Ground-state bootstrap of a soft mode with three components

On the whole of ℝ³, with ħ = 1, H = ½(p_x² + p_y² + p_z²) + V and
  V = −(x² + y² + z²) + (x² + y² + z²)² − 2(x²y² + x²z² + y²z²) + 0.5(x² + y² + z²)³ − 2x.
Bound the ground energy E₀ on both sides.

Bounds, including derived ones, are rounded outwards (lower ones down, upper ones up). Widths, growth factors and percentages come from the printed numbers, and keep two significant digits.

Expanded, V = 0.5x⁶ + 1.5x⁴y² + 1.5x⁴z² + 1.5x²y⁴ + 3x²y²z² + 1.5x²z⁴ + 0.5y⁶ + 1.5y⁴z² + 1.5y²z⁴ + 0.5z⁶ + x⁴ + y⁴ + z⁴ − x² − y² − z² − 2x. The ground state is invariant under z → −z, y → −y and (y, z) → (z, y). The partial derivatives of V are
  V_x = 3x⁵ + 6x³y² + 6x³z² + 3xy⁴ + 6xy²z² + 3xz⁴ + 4x³ − 2x − 2
  V_y = 3x⁴y + 6x²y³ + 6x²yz² + 3y⁵ + 6y³z² + 3yz⁴ + 4y³ − 2y
  V_z = 3x⁴z + 6x²y²z + 6x²z³ + 3y⁴z + 6y²z³ + 3z⁵ + 4z³ − 2z
Stationarity, ⟨[H, O]⟩ = 0, gives
  O = xp_x: ⟨p_x²⟩ = 3⟨x⁶⟩ + 6⟨x⁴y²⟩ + 6⟨x⁴z²⟩ + 3⟨x²y⁴⟩ + 6⟨x²y²z²⟩ + 3⟨x²z⁴⟩ + 4⟨x⁴⟩ − 2⟨x²⟩ − 2⟨x⟩
  O = yp_y: ⟨p_y²⟩ = 3⟨x⁴y²⟩ + 6⟨x²y⁴⟩ + 6⟨x²y²z²⟩ + 3⟨y⁶⟩ + 6⟨y⁴z²⟩ + 3⟨y²z⁴⟩ + 4⟨y⁴⟩ − 2⟨y²⟩
  O = p_x: 3⟨x⁵⟩ + 6⟨x³y²⟩ + 6⟨x³z²⟩ + 3⟨xy⁴⟩ + 6⟨xy²z²⟩ + 3⟨xz⁴⟩ + 4⟨x³⟩ − 2⟨x⟩ − 2 = 0
So E₀ = ⟨ε⟩, with ε = 2x⁶ + 6x⁴y² + 6x⁴z² + 6x²y⁴ + 12x²y²z² + 6x²z⁴ + 2y⁶ + 6y⁴z² + 6y²z⁴ + 2z⁶ + 3x⁴ + 3y⁴ + 3z⁴ − 2x² − 2y² − 2z² − 3x.

Every state has ⟨O†O⟩ ≥ 0, and the ground state also has ⟨O†[H, O]⟩ ≥ 0, as O cannot lower its energy. For O = ∂_x + W, with a polynomial W, these are ⟨P⟩ ≥ 0 and ⟨N⟩ ≥ 0, where
  P = xV_x + W² − W_x, N = ½V_xx − 2WV_x + 0.5|∇W|², and likewise in the other variables.

From below:
  O = ∂_x − 0.94 + 1.2x + 0.46x² − 0.03y² − 0.03z² + 0.81x³ + 0.84xy² + 0.84xz²: P₁ = 3.6561x⁶ + 7.3608x⁴y² + 7.3608x⁴z² + 3.7056x²y⁴ + 7.4112x²y²z² + 3.7056x²z⁴ + 0.7452x⁵ + 0.7242x³y² + 0.7242x³z² − 0.0504xy⁴ − 0.1008xy²z² − 0.0504xz⁴ + 6.1556x⁴ + 1.9884x²y² + 1.9884x²z² + 0.0009y⁴ + 0.0018y²z² + 0.0009z⁴ − 0.4188x³ − 1.6512xy² − 1.6512xz² − 3.8548x² − 0.7836y² − 0.7836z² − 5.176x − 0.3164
  O = ∂_y + 1.3y + 0.35xy + 0.2x²y + 0.94y³ + 0.54yz²: P₂ = 3.04x⁴y² + 6.376x²y⁴ + 6.216x²y²z² + 3.8836y⁶ + 7.0152y⁴z² + 3.2916y²z⁴ + 0.14x³y² + 0.658xy⁴ + 0.378xy²z² + 0.6425x²y² + 6.444y⁴ + 1.404y²z² + 0.91xy² − 0.2x² − 3.13y² − 0.54z² − 0.35x − 1.3
  O = ∂_z + 1.3z + 0.35xz + 0.2x²z + 0.54y²z + 0.94z³: P₃ = 3.04x⁴z² + 6.216x²y²z² + 6.376x²z⁴ + 3.2916y⁴z² + 7.0152y²z⁴ + 3.8836z⁶ + 0.14x³z² + 0.378xy²z² + 0.658xz⁴ + 0.6425x²z² + 1.404y²z² + 6.444z⁴ + 0.91xz² − 0.2x² − 0.54y² − 3.13z² − 0.35x − 1.3
  ε − 0.495P₁ − 0.5P₂ − 0.5P₃ + 0.004V_x = 0.1902305x⁶ + 0.836404x⁴y² + 0.836404x⁴z² + 0.977728x²y⁴ + 2.115456x²y²z² + 0.977728x²z⁴ + 0.0582y⁶ + 0.8466y⁴z² + 0.8466y²z⁴ + 0.0582z⁶ − 0.356874x⁵ − 0.404479x³y² − 0.404479x³z² − 0.292052xy⁴ − 0.304104xy²z² − 0.292052xz⁴ − 0.047022x⁴ − 1.305508x²y² − 1.305508x²z² − 0.2224455y⁴ − 1.404891y²z² − 0.2224455z⁴ + 0.223306x³ + 0.362344xy² + 0.362344xz² + 0.108126x² + 0.222882y² + 0.222882z² − 0.09588x + 1.448618
This is 1.403 plus a sum of squares, whose exact Gram blocks have sizes 8, 5 and 5.
Hence E₀ ≥ 1.403.

From above:
  O = ∂_x + 3.7x − 0.3y² − 0.3z² − 0.1xy² − 0.1xz²: N₄ = 0.6x⁶y² + 0.6x⁶z² + 1.2x⁴y⁴ + 2.4x⁴y²z² + 1.2x⁴z⁴ + 0.6x²y⁶ + 1.8x²y⁴z² + 1.8x²y²z⁴ + 0.6x²z⁶ + 1.8x⁵y² + 1.8x⁵z² + 3.6x³y⁴ + 7.2x³y²z² + 3.6x³z⁴ + 1.8xy⁶ + 5.4xy⁴z² + 5.4xy²z⁴ + 1.8xz⁶ − 22.2x⁶ − 43.6x⁴y² − 43.6x⁴z² − 22.2x²y⁴ − 44.4x²y²z² − 22.2x²z⁴ + 2.4x³y² + 2.4x³z² − 22.1x⁴ + 8.62x²y² + 8.62x²z² + 1.505y⁴ + 3.01y²z² + 1.505z⁴ − 1.48xy² − 1.48xz² + 20.8x² − 1.39y² − 1.39z² + 14.8x + 5.845
  O = ∂_y + 3.6y + 0.3xy + 0.1x²y: N₅ = −0.6x⁶y² − 1.2x⁴y⁴ − 1.2x⁴y²z² − 0.6x²y⁶ − 1.2x²y⁴z² − 0.6x²y²z⁴ − 1.8x⁵y² − 3.6x³y⁴ − 3.6x³y²z² − 1.8xy⁶ − 3.6xy⁴z² − 1.8xy²z⁴ − 21.6x⁴y² − 44x²y⁴ − 43.2x²y²z² − 21.6y⁶ − 43.2y⁴z² − 21.6y²z⁴ − 2.4xy⁴ + 1.505x⁴ + 9.42x²y² + 3x²z² − 21.3y⁴ + 9y²z² + 1.5z⁴ + 0.03x³ + 1.26xy² + 0.405x² + 20.445y² + 1.08x + 5.48
  O = ∂_z + 3.6z + 0.3xz + 0.1x²z: N₆ = −0.6x⁶z² − 1.2x⁴y²z² − 1.2x⁴z⁴ − 0.6x²y⁴z² − 1.2x²y²z⁴ − 0.6x²z⁶ − 1.8x⁵z² − 3.6x³y²z² − 3.6x³z⁴ − 1.8xy⁴z² − 3.6xy²z⁴ − 1.8xz⁶ − 21.6x⁴z² − 43.2x²y²z² − 44x²z⁴ − 21.6y⁴z² − 43.2y²z⁴ − 21.6z⁶ − 2.4xz⁴ + 1.505x⁴ + 3x²y² + 9.42x²z² + 1.5y⁴ + 9y²z² − 21.3z⁴ + 0.03x³ + 1.26xz² + 0.405x² + 20.445z² + 1.08x + 5.48
  −ε − 0.13N₄ − 0.13N₅ − 0.13N₆ − 0.17V_x = 0.886x⁶ + 2.476x⁴y² + 2.476x⁴z² + 2.606x²y⁴ + 5.004x²y²z² + 2.606x²z⁴ + 0.808y⁶ + 2.424y⁴z² + 2.424y²z⁴ + 0.808z⁶ − 0.51x⁵ − 1.332x³y² − 1.332x³z² − 0.198xy⁴ − 1.02xy²z² − 0.198xz⁴ − 0.5183x⁴ − 2.7352x²y² − 2.7352x²z² − 0.62165y⁴ − 2.7313y²z² − 0.62165z⁴ − 0.6878x³ + 0.0286xy² + 0.0286xz² − 0.8093x² − 0.47715y² − 0.47715z² + 1.1352x − 1.84465
This is −3.04 plus a sum of squares, whose exact Gram blocks have sizes 8, 4 and 2.
Hence E₀ ≤ 3.04.

Give weight 1 to x, y and z and weight 3 to each momentum. Both conditions, for all O up to a total weight, and stationarity, for products of two such O, form a semidefinite program in the moments. Its least and greatest ⟨H⟩ bound E₀, and its duals are checked exactly. The width between the bounds is relative to the zero-point energy, E₀ − min V ≈ 3.21.

constraints | free moments | lower | upper | width | seconds
⟨V⟩ with position moments only | 19 | −1.7250 | none | — | 0.02
weight 3, without ⟨O†[H, O]⟩ ≥ 0 | 18 | 1.416 | none | — | 0.03
weight 3 (23 operators) | 24 | 1.416 | 2.48 | 0.33 | 0.07
weight 4 (47 operators) | 52 | 1.471 | 1.502 | 0.0097 | 0.3
weight 5 (86 operators) | 94 | 1.48918 | 1.4910 | 5.7×10⁻⁴ | 1
weight 6 (150 operators) | 150 | 1.489822 | 1.489878 | 1.7×10⁻⁵ | 5
weight 7 (249 operators) | 239 | 1.48984612 | 1.48984625 | 4.0×10⁻⁸ | 32

Trial states give E₀ ≤ 1.531 (Hartree product) and E₀ ≤ 1.48984634 (24 oscillator states a variable). The bootstrap's upper bound passes the first at weight 4.

With constraints left out at weight 5, each bound's distance from the opposite end of the best interval, [1.48984612, 1.48984625], grows by the factor in brackets:

restriction | lower | upper
momenta appear in no product | 1.4836 (×9.4) | 2.18 (×600)
no O above weight 3 mixes variables | 1.449 (×61) | 1.88 (×340)
⟨O†O⟩ only without momenta | 0.70 (×1200) | 1.70 (×180)
no O of weight 5 acts on x | 1.4803 (×14) | 1.4987 (×7.7)
no O of weight 5 acts on y or z | 1.473 (×25) | 1.501 (×9.7)

The same constraints bound other means. The further columns are uncertified.

mean of | certified at weight 5 | a loose optimum at weight 3, without ⟨O†[H, O]⟩ ≥ 0 | Hartree product state
x | [0.3921, 0.3935] | 0.39 | 0.38
x² | [0.34647, 0.34727] | 0.35 | 0.34
y² | [0.22519, 0.22585] | 0.23 | 0.22
x²y² | [0.07029, 0.07074] | 0.085 | 0.074
y²z² | [0.04687, 0.04740] | 0.060 | 0.048
x⁴ | [0.2695, 0.2707] | 0.26 | 0.26
p_x² | [1.4120, 1.4153] | 1.37 | 1.42

The covariance of x² and y² is in [−0.00815, −0.00728], so they are anticorrelated. O = y − 0.09xy − 0.05x²y − 0.12y³ − 0.07yz² has zero mean, ⟨O[H, O]⟩ ≤ 0.3708 and ⟨O²⟩ ≥ 0.1697, so E₁ − E₀ ≤ 2.186 (diagonalization gives 2.179). A Gaussian with variances 0.17, 0.21 and 0.21, centred at (0.38, 0, 0), gives E₀ ≤ 1.659, above the best upper bound by 5.3% of the zero-point energy.